Free energy of a spin-1/2 Heisenberg cluster on a ring of 9

Quantum spins a, b, c, d, e, f, g, h, i of size 1/2 have H = ΣJ S·S′ = a·b + a·i + b·c + c·d + d·e + e·f + f·g + g·h + h·i. With ħ and Boltzmann's constant 1, bound F = −T ln Z at T = 1/2.

Bounds are rounded outwards (lower ones down, upper ones up), and the gaps between them come from the printed numbers.

There are 2⁹ = 512 states. With X = S(S + 1) = 3/4, the means mₙ of Hⁿ over them are m₁ = 0, m₂ = ΣJ²XX′/3 = (9×(3/4)²)/3 = 27/16 and, with no triangles, m₃ = −ΣJ³XX′/6 = −(9×(3/4)²)/6 = −27/32. Exact integer traces give the next ones as 1917/256, −2835/256, 219591/4096, −1091097/8192.

Adding angular momenta, b·(a + c) ≥ −1, i·(a + h) ≥ −1, d·(c + e) ≥ −1, f·(e + g) ≥ −1 and g·h ≥ −3/4, so H ≥ −19/4. Parallel spins give the ceiling 9/4.

Z/512 is the mean over the spectrum of φ(x) = exp(−2x), whose derivatives alternate in sign. A Gauss, Radau or Lobatto rule replaces the spectrum by a few weighted nodes with the same first K moments. It fixes none, one or both of those two ends as nodes, and the others are the roots of an orthogonal polynomial. By Hermite's remainder it overestimates Z if it has a node at −19/4, and otherwise underestimates it.
K = 2: Radau gives (27/388) φ(−19/4) + (361/388) φ(27/76) ≈ 929.7 + 0.5, so F ≥ −6.537.
   Radau gives (3/4) φ(−3/4) + (1/4) φ(9/4) ≈ 3.361 + 0.003, so F ≤ −3.725.
K = 3: Lobatto gives (27/980) φ(−19/4) + (192/245) φ(−3/8) + (37/196) φ(9/4) ≈ 368.1 + 1.7 + 0.002, so F ≥ −6.076.
   Gauss, from the roots of 16x² + 8x − 27, gives 0.4055 φ((−1 − 2√7)/4) + 0.5945 φ((−1 + 2√7)/4) ≈ 9.423 + 0.070, so F ≤ −4.244.
K = 4: Radau, from the roots of 148x² − 21x − 216, gives 0.010472 φ(−19/4) + 0.5032 φ(−1.139) + 0.4863 φ(1.281) ≈ 139.90 + 4.91 + 0.04, so F ≥ −5.608.
   Radau, from the roots of 4x² + 7x − 3, gives 0.23204 φ((−7 − √97)/8) + 0.6543 φ((−7 + √97)/8) + (5/44) φ(9/4) ≈ 15.664 + 0.321 + 0.001, so F ≤ −4.505.
K = 5: Lobatto, from the roots of 216x² + 226x − 219, gives 0.005116 φ(−19/4) + 0.3238 φ(−1.658) + 0.5791 φ(0.6116) + 0.09196 φ(9/4) ≈ 68.35 + 8.92 + 0.17 + 0.001, so F ≥ −5.294.
   Gauss, from the roots of 160x³ + 224x² − 598x − 243, gives 0.11783 φ(−2.6093) + 0.55714 φ(−0.3688) + 0.32503 φ(1.578) ≈ 21.76 + 1.16 + 0.01, so F ≤ −4.685.
K = 6: Radau, from the roots of x³ + 0.55760x² − 3.6180x − 0.28931, gives 0.002472 φ(−19/4) + 0.1840 φ(−2.166) + 0.5449 φ(−0.07914) + 0.2686 φ(1.688) ≈ 33.03 + 14.00 + 0.64 + 0.01, so F ≥ −5.052.
   Radau, from the roots of 608x³ + 1716x² − 759x − 1572, gives 0.067671 φ(−2.9483) + 0.4349 φ(−0.8756) + 0.4317 φ(1.002) + 0.06574 φ(9/4) ≈ 24.62 + 2.51 + 0.06 + 0.0007, so F ≤ −4.770.

Twenty traces took 0.1 s. Gaps are relative to −T ln 512 − F, which is 1.73 at the last row's midpoint, and some odd K are skipped.
K | F ≥ | F ≤ | gap
6 | −5.052 | −4.770 | 16%
7 | −4.936 | −4.818 | 6.8%
8 | −4.878 | −4.836 | 2.4%
9 | −4.856 | −4.843 | 0.75%
10 | −4.8486 | −4.8452 | 0.20%
12 | −4.84601 | −4.84583 | 0.010%
14 | −4.8458674 | −4.8458624 | 0.00029%
15 | −4.84586371 | −4.84586305 | 3.8×10⁻⁵%
For the lower bound at K = 6, the bond-by-bond floor −27/4 gives −5.702, and the floor −3.80 from a certified diagonalization gives −4.893.

The susceptibility has χT = tr M²e^(−H/T)/Z, with M = ΣSᶻ. The same rules bound that trace, on the spectrum weighted by M², and it is divided by the opposite bound on Z. The mean of M² over all states is ΣX/3 = 9/4, that of M²H is (2/9)ΣJXX′ = 9/8, and higher powers of H give 243/64, 207/64, 14085/1024, 18819/2048. With K = 12:
T | F ≥ | F ≤ | χT ≥ | χT ≤
2 | −12.927 | −12.926 | 1.700 | 1.701
1 | −7.159 | −7.158 | 1.228 | 1.229
1/2 | −4.847 | −4.845 | 0.650 | 0.651
1/4 | −4.20 | −4.16 | 0.27 | 0.40
1/8 | −4.29 | −3.95 | 0.01 | 9.63